Order of two Bloch levels at X in a simple cubic lattice with space group Pm3̄m

A particle in the infinite continuum has H = −∇² + V, with

V = −0.1 C₁ − 0.1 C₂
C₁ = cos x + cos y + cos z
C₂ = cos(x + y) + cos(x − y) + cyclic

Lengths are in units of a/2π and energies of (2πħ/a)²/2m, for a cube of side a. Reciprocal vectors G = (h, j, l) have integer entries, and |G|² = h² + j² + l².

At Bloch vector k = (1/2, 0, 0), sector A is even under (x, y, z) → (−x, y, z), (x, z, y) and (x, y, −z). Sector B is even under (x, −y, z) and (x, −z, −y), and odd under (−x, y, z). Bound their lowest levels, E_A and E_B, and Δ = E_B − E_A. “+ cyclic” adds the two images, under x → y → z → x, of all the terms before it in its sum.

Bounds are rounded outwards (lower ones down, upper ones up). Percentages, and bounds on Δ for this V, come from the printed numbers.

Term by term, V ≥ v = −(0.1×3 + 0.1×6) = −0.9.

Sector A has symmetrized waves of kinetic energy 0.25, 1.25, 2.25, …, of which nine are needed.

function | kinetic energy t | mean square
f₁ = cos(x/2) | 0.25 | 1/2
f₂ = cos(x/2) cos y + cos(x/2) cos z | 1.25 | 1/2
f₃ = cos(3x/2) | 2.25 | 1/2
f₄ = cos(x/2) cos y cos z | 2.25 | 1/8
f₅ = cos(3x/2) cos y + cos(3x/2) cos z | 3.25 | 1/2
f₆ = cos(3x/2) cos y cos z | 4.25 | 1/8
f₇ = cos(x/2) cos 2y + cos(x/2) cos 2z | 4.25 | 1/2
f₈ = cos(x/2) cos 2y cos z + cos(x/2) cos y cos 2z | 5.25 | 1/4
f₉ = cos(3x/2) cos 2y + cos(3x/2) cos 2z | 6.25 | 1/2

C₁f₁ = (1/2) f₁ + f₂ + (1/2) f₃
C₂f₁ = f₂ + 2 f₄ + f₅
Vf₁ = −0.05 f₁ − 0.2 f₂ − 0.05 f₃ − 0.2 f₄ − 0.1 f₅
C₁f₂ = f₁ + (1/2) f₂ + 2 f₄ + (1/2) f₅ + (1/2) f₇
C₂f₂ = f₁ + f₂ + f₃ + 2 f₄ + 2 f₆ + (1/2) f₇ + f₈ + (1/2) f₉
Vf₂ = −0.2 f₁ − 0.15 f₂ − 0.1 f₃ − 0.4 f₄ − 0.05 f₅ − 0.2 f₆ − 0.1 f₇ − 0.1 f₈ − 0.05 f₉

So f₁ has energy θ = 0.25 − 0.05 = 0.2, and squared couplings (after normalization) w₂ = 0.2² = 0.04, w₃ = 0.05² = 0.0025, w₄ = 0.2²/4 = 0.01 and w₅ = 0.1² = 0.01. Orthogonal to f₁ and f₂, H ≥ t + v ≥ 2.25 − 0.9 = 1.35. So E = 0.131 is a lower bound if the Schur complement of H − E on f₁ and f₂ is nonnegative. Each other function lowers that by at most the product of its couplings over t + v − E, which leaves 1/2 × [[a, b], [b, c]], with
a = 0.069 − 0.0125/1.219 − 0.01/2.219 ≥ 0.0542
c = 0.969 − 0.05/1.219 − 0.0025/2.219 − 0.02/3.219 − 0.005/4.219 − 0.0025/5.219 ≥ 0.9189
|b| = |−0.2 − 0.025/1.219 − 0.005/2.219| ≤ 0.2228
As a > 0 and ac ≥ b², E_A ≥ 0.131. From above, f₁ + u f₂ has energy (0.2 − 0.4 u + 1.1 u²)/(1 + u²), and u = 0.21 gives E_A ≤ 0.158.

Sector B starts at t = 0.25, 1.25, 2.25, …, of which ten are needed.

function | t | mean square
g₁ = sin(x/2) | 0.25 | 1/2
g₂ = sin(x/2) cos y + sin(x/2) cos z | 1.25 | 1/2
g₃ = sin(3x/2) | 2.25 | 1/2
g₄ = sin(x/2) cos y cos z | 2.25 | 1/8
g₅ = sin(3x/2) cos y + sin(3x/2) cos z | 3.25 | 1/2
g₆ = sin(3x/2) cos y cos z | 4.25 | 1/8
g₇ = sin(x/2) cos 2y + sin(x/2) cos 2z | 4.25 | 1/2
g₈ = sin(x/2) cos 2y cos z + sin(x/2) cos y cos 2z | 5.25 | 1/4
g₉ = sin(3x/2) cos 2y cos z + sin(3x/2) cos y cos 2z | 7.25 | 1/4
g₁₀ = sin(x/2) cos 2y cos 2z | 8.25 | 1/8

C₁g₁ = −(1/2) g₁ + g₂ + (1/2) g₃
C₂g₁ = −g₂ + 2 g₄ + g₅
Vg₁ = 0.05 g₁ − 0.05 g₃ − 0.2 g₄ − 0.1 g₅
C₁g₄ = (1/2) g₂ − (1/2) g₄ + (1/2) g₆ + (1/2) g₈
C₂g₄ = (1/2) g₁ − (1/2) g₂ + (1/2) g₅ + (1/2) g₇ − (1/2) g₈ + (1/2) g₉ + (1/2) g₁₀
Vg₄ = −0.05 g₁ + 0.05 g₄ − 0.05 g₅ − 0.05 g₆ − 0.05 g₇ − 0.05 g₉ − 0.05 g₁₀

Here θ = 0.25 + 0.05 = 0.3, and w₃ = 0.05² = 0.0025, w₄ = 0.2²/4 = 0.01 and w₅ = 0.1² = 0.01. Keeping g₁ and g₄, with E = 0.2872 below 1.25 − 0.9:
a = 0.0128 − 0.0025/1.0628 − 0.01/2.0628 ≥ 0.00559
c = 0.5032 − 0.0025/2.0628 − 0.003125/3.0628 − 0.00125/6.0628 − 0.000625/7.0628 ≥ 0.50067
|b| = |−0.05 − 0.005/2.0628| ≤ 0.05243
As a > 0 and ac ≥ b², E_B ≥ 0.2872. From above, g₁ + u g₄ has energy (0.3 − 0.1 u + 0.575 u²)/(1 + 0.25 u²), and u = 0.1 gives E_B ≤ 0.2951.

So far 0.1292 ≤ Δ ≤ 0.1641, which already puts A lower. Now let P project on a sector's n functions of least kinetic energy, listed above or not. Ritz's upper bound ignores the rest. Schur's lower bound keeps the couplings to them, but lowers V to −0.9 among them. Aronszajn's lowers W = V + 0.9 ≥ 0 to WP(PWP)⁻¹PW, and also bounds the second level, which Temple's inequality needs.

sector | n | Ritz (upper) | Schur | Aronszajn | Temple | (upper − best lower)/splitting | time
A | 1 | 0.20 | 0.05 | 0.06 | −0.01 | 94% | 4 ms
A | 4 | 0.1456 | 0.1384 | 0.1387 | 0.1281 | 4.6% | 5 ms
A | 10 | 0.140180 | 0.140151 | 0.140152 | 0.139987 | 0.019% | 5 ms
A | 22 | 0.14015425 | 0.14015421 | 0.14015421 | 0.14015394 | 2.7×10⁻⁵% | 6 ms
B | 1 | 0.300 | 0.283 | 0.283 | −0.151 | 11% | 5 ms
B | 4 | 0.2938 | 0.2880 | 0.2881 | 0.2805 | 3.8% | 4 ms
B | 10 | 0.289629 | 0.289613 | 0.289613 | 0.289521 | 0.011% | 5 ms
B | 22 | 0.28961518 | 0.28961517 | 0.28961517 | 0.28961509 | 6.7×10⁻⁶% | 5 ms

Hence 0.14946092 ≤ Δ ≤ 0.14946097, and A is lower. Among all the levels at this k (uncertified), E_A is band 1 and E_B is band 2.

First-order perturbation theory gives Δ = 0.1. Second order gives 0.2 − 0.04/1 − 0.0125/2 − 0.01/3 ≈ 0.15042 for A, which is provably too high, by about 6.9% of |Δ|. For B it gives 0.3 − 0.0125/2 − 0.01/3 ≈ 0.29042, which is provably too high, by about 0.54% of |Δ|.

By Hellmann–Feynman, ⟨C⟩ is a level's slope in that term's amplitude. The means in the converged states are uncertified, and the last column is proved.

term | mean in f₁ | in state A | in g₁ | in state B | Δ without the term
C₁ | 1/2 | 1.02 | −1/2 | −0.46 | [−0.000001, 0.000001]
C₂ | 0 | 0.77 | 0 | 0.17 | [0.0999, 0.1000]